Extinction rate of a population with dormancy

Each site of an infinite chain is empty (0) or holds a particle (active, A, or dormant, D). Strings of adjacent sites change as follows:
A → 0 at rate 1
A → D at rate 0.25
D → A at rate 1
A0 → AA and 0A → AA at rate 0.25 each
A0 → 0A and 0A → A0 at rate 1.5 each
Bound the gap α above the empty state: the supremum of the rates at which the mean particle number decays exponentially from every finite start.

Bounds are rounded outwards (lower ones down, upper ones up). Percentages come from the printed bounds.

Let [w] count the occurrences of a pattern w, with * for any site, and let a prime denote the expected rate of change. Empty sites can be eliminated, as in [A0] = [A] − [AA] − [AD]. Then
[A]′ = −0.75[A] + [D] − 0.5[AA] − 0.25[AD] − 0.25[DA]
[D]′ = 0.25[A] − [D]
[AA]′ = 0.5[A] − 6[AA] + 0.75[AD] + 0.75[DA] + 3.5[A*A] − 0.5[AAA] + 1.5[AAD] − 3.5[ADA] + 1.5[DAA]
[AD]′ = 0.25[AA] − 3.75[AD] + [DD] + 1.75[A*D] − 0.25[AAD] − 1.75[ADD] + 1.5[DAD]
[DA]′ = 0.25[AA] − 3.75[DA] + [DD] + 1.75[D*A] − 0.25[DAA] + 1.5[DAD] − 1.75[DDA]
[DD]′ = 0.25[AD] + 0.25[DA] − 2[DD]

Lower bounds. These equations need not close. It is enough to find a combination F, at least a multiple of the particle number, with F′ ≤ −γF in every finite configuration; then α ≥ γ.
- F = 5[A] + 8[D] has F′ = −1.75[A] − 3[D] − 2.5[AA] − 1.25[AD] − 1.25[DA]. On the configurations A, D, AA, AD, DA, DD, −F′/F is 0.35, 0.38, 0.60, 0.46, 0.46, 0.38. In general −F′ − 0.35F = 0.2[D] + 2.5[AA] + 1.25[AD] + 1.25[DA] ≥ 0, so α ≥ 0.35.
- F = 61[A] + 100[D] − 6[AA] − 6[AD] − 6[DA] − 8[DD] = 55[A] + 92[D] + 6[0A] + 8[0D] + 2[AD] has F′ = −23.75[A] − 39[D] + 2.5[AA] + 0.75[AD] + 0.75[DA] + 4[DD] − 21[A*A] − 10.5[A*D] + 3[AAA] − 7.5[AAD] + 21[ADA] + 10.5[ADD] − 10.5[D*A] − 7.5[DAA] − 18[DAD] + 10.5[DDA]. On the configurations A, D, AA, AD, DA, DD, −F′/F is 0.39, 0.39, 0.39, 0.40, 0.40, 0.39. In general −F′ − 0.38F = 0.04[D] + 0.96[0D] + 0.92[AA] + 3.06[AD] + 2.1[DA] + 0.57[0A0] + 21[A0A] + 10.5[A0D] + 17.43[AAA] + 17.43[AAD] + 10.5[D0A] + 17.43[DAA] + 17.43[DAD] ≥ 0, so α ≥ 0.38.

Upper bounds. Ending the process once its particles span more than 2 sites only speeds the decay. The shapes A, D, AA, AD, DA, DD then have the generator G = [[−1.75,0.25,0.5,0,0,0], [1,−1,0,0,0,0], [2,0,−6,0.25,0.25,0], [0,1,1,−4,0,0.25], [0,1,1,0,−4,0.25], [0,0,0,1,1,−2]]. The vector f = (10, 34, 5, 13, 13, 20) has −Gf = (6.5, 24, 3.5, 8, 8, 14) ≤ 0.706f, so α ≤ 0.706. Widths 1, 2, 3, 5, 7 with f optimized give 0.750, 0.692, 0.618, 0.512, 0.459 (the last in 2 s).

An F with F′ ≥ −γF likewise gives α ≤ γ. Linear programs over the patterns up to each length, verified in integers, give:
length | α ≥ | α ≤ | seconds
1 | 0.359 | 0.610 | 0.2
2 | 0.389 | 0.565 | 0.2
3 | 0.403 | 0.509 | 0.3
4 | 0.408 | 0.470 | 0.8
5 | 0.410 | 0.448 | 9

So 0.410 ≤ α ≤ 0.448, a width of 8.5% of the upper bound. Counts of single sites reach 80% of the upper bound.